Order of two Bloch levels at Γ in a tetragonal lattice with space group P4̄m2

A particle in the infinite continuum has H = −∇² + V, with

V = −0.4 C₁ − 0.5 C₂ + 0.6 C₃
C₁ = cos x + cos y
C₂ = cos x sin z − cos y sin z
C₃ = cos x cos y cos z

The coordinates are the phases bᵢ·r of the cell's reciprocal basis, so ∇² = ∂x² + ∂y² + 0.75∂z², with energies in units of ħ²b₁²/2m. Reciprocal vectors G = (h, j, l) have integer entries, and |G|² = h² + j² + 0.75l².

At Bloch vector k = (0, 0, 0), sector A is even under (x, y, z) → (−x, y, z) and (−y, −x, −z). Sector B is even under (−x, y, z), and odd under (−y, −x, −z). Bound their lowest levels, E_A and E_B, and Δ = E_B − E_A.

Bounds are rounded outwards (lower ones down, upper ones up). Percentages, and bounds on Δ for this V, come from the printed numbers.

Term by term V ≥ −(0.4×2 + 0.5×2 + 0.6×1) = −2.4, and subdividing the cell proves V ≥ v = −1.41.

Sector A has symmetrized waves of kinetic energy 0, 0.75, 1, …, of which nine are needed.

function | kinetic energy t | mean square
f₁ = 1 | 0 | 1
f₂ = cos x + cos y | 1 | 1
f₃ = cos x cos z + cos y cos z | 1.75 | 1/2
f₄ = cos x sin z − cos y sin z | 1.75 | 1/2
f₅ = cos x cos y | 2 | 1/4
f₆ = cos x cos y cos z | 2.75 | 1/8
f₇ = cos 2x + cos 2y | 4 | 1
f₈ = cos 2x sin z − cos 2y sin z | 4.75 | 1/2
f₉ = cos 2x cos y cos z + cos x cos 2y cos z | 5.75 | 1/4

C₁f₁ = f₂
C₂f₁ = f₄
C₃f₁ = f₆
Vf₁ = −0.4 f₂ − 0.5 f₄ + 0.6 f₆
C₁f₂ = f₁ + 2 f₅ + (1/2) f₇
C₂f₂ = (1/2) f₈
C₃f₂ = (1/2) f₃ + (1/2) f₉
Vf₂ = −0.4 f₁ + 0.3 f₃ − 0.8 f₅ − 0.2 f₇ − 0.25 f₈ + 0.3 f₉

So f₁ has energy θ = 0, and squared couplings (after normalization) w₂ = 0.4² = 0.16, w₄ = 0.5²/2 = 0.125 and w₆ = 0.6²/8 = 0.045. Orthogonal to f₁ and f₂, H ≥ t + v ≥ 0.75 − 1.41 = −0.66. So E = −0.661 is a lower bound if the Schur complement of H − E on f₁ and f₂ is nonnegative. Each other function lowers that by at most the product of its couplings over t + v − E, which leaves [[a, b], [b, c]], with
a = 0.661 − 0.125/1.001 − 0.045/2.001 ≥ 0.5136
c = 1.661 − 0.045/1.001 − 0.16/1.251 − 0.04/3.251 − 0.03125/4.001 − 0.0225/5.001 ≥ 1.4635
b = −0.4
As a > 0 and ac ≥ b², E_A ≥ −0.661. From above, f₁ + u f₂ has energy (−0.8 u + u²)/(1 + u²), and u = 0.35 gives E_A ≤ −0.140.

Sector B starts at t = 0.75, 1, 1.75, …, of which ten are needed.

function | t | mean square
g₁ = sin z | 0.75 | 1/2
g₂ = cos x − cos y | 1 | 1
g₃ = cos x cos z − cos y cos z | 1.75 | 1/2
g₄ = cos x sin z + cos y sin z | 1.75 | 1/2
g₅ = cos x cos y sin z | 2.75 | 1/8
g₆ = cos 2x − cos 2y | 4 | 1
g₇ = cos x cos 2z − cos y cos 2z | 4 | 1/2
g₈ = cos 2x sin z + cos 2y sin z | 4.75 | 1/2
g₉ = cos x cos y sin 2z | 5 | 1/8
g₁₀ = cos 2x cos y cos z − cos x cos 2y cos z | 5.75 | 1/4

C₁g₁ = g₄
C₂g₁ = (1/2) g₂ − (1/2) g₇
C₃g₁ = (1/2) g₉
Vg₁ = −0.25 g₂ − 0.4 g₄ + 0.25 g₇ + 0.3 g₉
C₁g₂ = (1/2) g₆
C₂g₂ = g₁ − 2 g₅ + (1/2) g₈
C₃g₂ = −(1/2) g₃ + (1/2) g₁₀
Vg₂ = −0.5 g₁ − 0.3 g₃ + g₅ − 0.2 g₆ − 0.25 g₈ + 0.3 g₁₀

Here θ = 0.75, and w₂ = 0.25²×2 = 0.125, w₄ = 0.4² = 0.16, w₇ = 0.25² = 0.0625 and w₉ = 0.3²/4 = 0.0225. Keeping g₁ and g₂, with E = 0.02 below 1.75 − 1.41:
a = 0.73 − 0.16/0.32 − 0.0625/2.57 − 0.0225/3.57 ≥ 0.199
c = 1.96 − 0.09/0.32 − 0.25/1.32 − 0.08/2.57 − 0.0625/3.32 − 0.045/4.32 ≥ 1.428
b = −0.5
As a > 0 and ac ≥ b², E_B ≥ 0.02. From above, g₁ + u g₂ has energy (0.75 − u + 2 u²)/(1 + 2 u²), and u = 0.5 gives E_B ≤ 0.50.

So far 0.16 ≤ Δ ≤ 1.161, which already puts A lower. Now let P project on a sector's n functions of least kinetic energy, listed above or not. Ritz's upper bound ignores the rest. Schur's lower bound keeps the couplings to them, but lowers V to −1.41 among them. Aronszajn's lowers W = V + 1.41 ≥ 0 to WP(PWP)⁻¹PW, and also bounds the second level, which Temple's inequality needs.

sector | n | Ritz (upper) | Schur | Aronszajn | Temple | (upper − best lower)/splitting | time
A | 1 | 0.00 | −0.70 | −0.67 | no bound | 112% | 3 ms
A | 3 | −0.14 | −0.36 | −0.33 | −0.79 | 32% | 3 ms
A | 7 | −0.2185 | −0.2284 | −0.2276 | −0.2615 | 1.5% | 3 ms
A | 17 | −0.22515 | −0.22540 | −0.22539 | −0.22739 | 0.040% | 3 ms
A | 38 | −0.2253520 | −0.2253545 | −0.2253544 | −0.2253911 | 0.00040% | 5 ms
B | 1 | 0.75 | −0.53 | −0.43 | no bound | 197% | 3 ms
B | 4 | 0.408 | 0.355 | 0.359 | 0.141 | 8.2% | 3 ms
B | 9 | 0.387 | 0.369 | 0.370 | 0.302 | 2.8% | 3 ms
B | 20 | 0.37444 | 0.37412 | 0.37413 | 0.37105 | 0.052% | 5 ms
B | 45 | 0.3741764 | 0.3741753 | 0.3741753 | 0.3741542 | 0.00018% | 8 ms

Hence 0.5995273 ≤ Δ ≤ 0.5995308, and A is lower. Among all the levels at this k (uncertified), E_A is band 1 and E_B is band 2.

First-order perturbation theory gives Δ = 0.75. Second order gives 0 − 0.16/1 − 0.125/1.75 − 0.045/2.75 ≈ −0.2478 for A, which is provably too low, by about 3.7% of |Δ|. For B it gives 0.75 − 0.125/0.25 − 0.16/1 − 0.0625/3.25 − 0.0225/4.25 ≈ 0.0655, which is provably too low, by about 51% of |Δ|.

By Hellmann–Feynman, ⟨C⟩ is a level's slope in that term's amplitude. Every term has mean 0 in f₁ and g₁. The means in the converged states are uncertified, and the last column is proved.

term | mean in state A | in state B | Δ without the term
C₁ | 0.66 | 0.38 | [0.533, 0.534]
C₂ | 0.22 | 0.72 | [0.766, 0.767]
C₃ | −0.07 | −0.05 | [0.593, 0.594]